Two bosons in a one-dimensional trap with a point barrier

Two identical bosons A of mass 1 move on a continuous line, each in a harmonic trap with ħ = ω = 1, at whose centre sits a fixed point barrier B. Pairs repel by gδ(x − x′), with g(AA) = 2 and g(AB) = 3. E is the second level of odd parity.

Bounds are rounded outwards (lower ones down, upper ones up). Gaps come from the printed numbers.

In mass-scaled coordinates this is a plane oscillator, where a pair of reduced mass μ makes a δ line of strength γ = g√μ: 2√(1/2) = 1.4142 for AA and 3√1 = 3.0000 for AB. Each ordering fills a wedge of angle φ, with cos²φ = (1/2) × 1/1² = 1/2 (45.00°) for AAB and φ = 90° for ABA. Free levels are 2, 4, 4, 6, 6, 6, 8, 8, …, and hard cores on all three pairs give 1 + 360°/90.00° in ABA, so 4 ≤ E ≤ 5.

In the free states with (3, 0) and (1, 2) quanta along and across AA, √π V = 1.4142 × [[1, 0], [0, 1/2]] + 2 × 3.0000 × [[5/16, 0.1083], [0.1083, 7/16]] ≈ [[3.289, 0.650], [0.650, 3.332]], with eigenvalues 2.660 and 3.961, so first order estimates 4 + 2.660/√π = 5.501, beyond even the hard-core value.

Weinstein weakens each line by letting it act on only n Hermite modes. With G their free resolvent, each negative eigenvalue of 1/γ + G(ε) is a level lifted above ε. Take ε = 4.33 and the mode x exp(−x²/2), which leaves 2.83 for the motion across. On one line G = Γ(−1.165)/2Γ(−0.665) = −0.7316. Between lines whose directions differ by θ, √π G = Σⱼ C(2j, j) 4⁻ʲ cos²ʲ⁻¹θ (cos²θ − 2j sin²θ)/(2j + 2 − ε):
AA and AB, θ = 45.00°: √(1/2) × [−1/2.33 + (1/4)/0.33 − (9/32)/1.67 − (25/128)/3.67 − (245/2048)/5.67 + …], so the whole series gives G = 0.0276
AB and the other AB, θ = 180° − 90.00°: G = 0 at a right angle.
On AA and the normalized sum of the AB modes (whose coupling to AA gains √2), 1/γ + G = [[0.7071 − 0.7316, 0.0390], [0.0390, 0.3333 − 0.7316 + 0]], with eigenvalues −0.402 and −0.020. Of three free levels under 4.33, one can stay, so E ≥ 4.33. At 4.38, [[0.098, −0.016], [−0.016, −0.275]] lifts one of three, too few.

Rayleigh–Ritz with polynomials in each wedge's polar coordinates gives upper bounds. Gaps are relative to the shift from 4, about 0.686.
n | trial functions | lower | upper | gap | time
1 | hard cores | 4.33 | 5.00 | 98% | 70 ms
2 | 12 | 4.68 | 4.99 | 45% | 80 ms
4 | 40 | 4.686342 | 4.686381 | 0.0057% | 90 ms
8 | 84 | 4.68634842 | 4.68634904 | 9.0×10⁻⁵% | 0.13 s
So 4.68634842 ≤ E ≤ 4.68634904. Eight modes give 4.559 without AA (whose trial ⟨V⟩ is 0.069) and 4.338 without AB (whose trial ⟨V⟩ is 0.181).

The same methods enclose the other low levels of this symmetry.
level | free | bounds (lower at n = 8) | all cores hard
lowest | 2 | [3.430618, 3.430696] | 1 + 180°/45.00° ≈ 5.000 in AAB
third | 4 | [5.31343, 5.31376] | 3 + 180°/45.00° ≈ 7.000 in AAB
fourth | 6 | [6.639964, 6.639968] | 3 + 360°/90.00° ≈ 7.000 in ABA
fifth | 6 | [7.110723, 7.110727] | 5 + 180°/45.00° ≈ 9.000 in AAB
sixth | 6 | [7.22451, 7.22537] | 1 + 360°/45.00° ≈ 9.000 in AAB

Scaling all couplings:
g(AA), g(AB) | lower at n = 16 | upper
0.2, 0.3 | 4.1385292 | 4.1385293
1, 1.5 | 4.4932765 | 4.4932768
4, 6 | 4.8279256 | 4.8279258
20, 30 | 4.9637926 | 4.9637927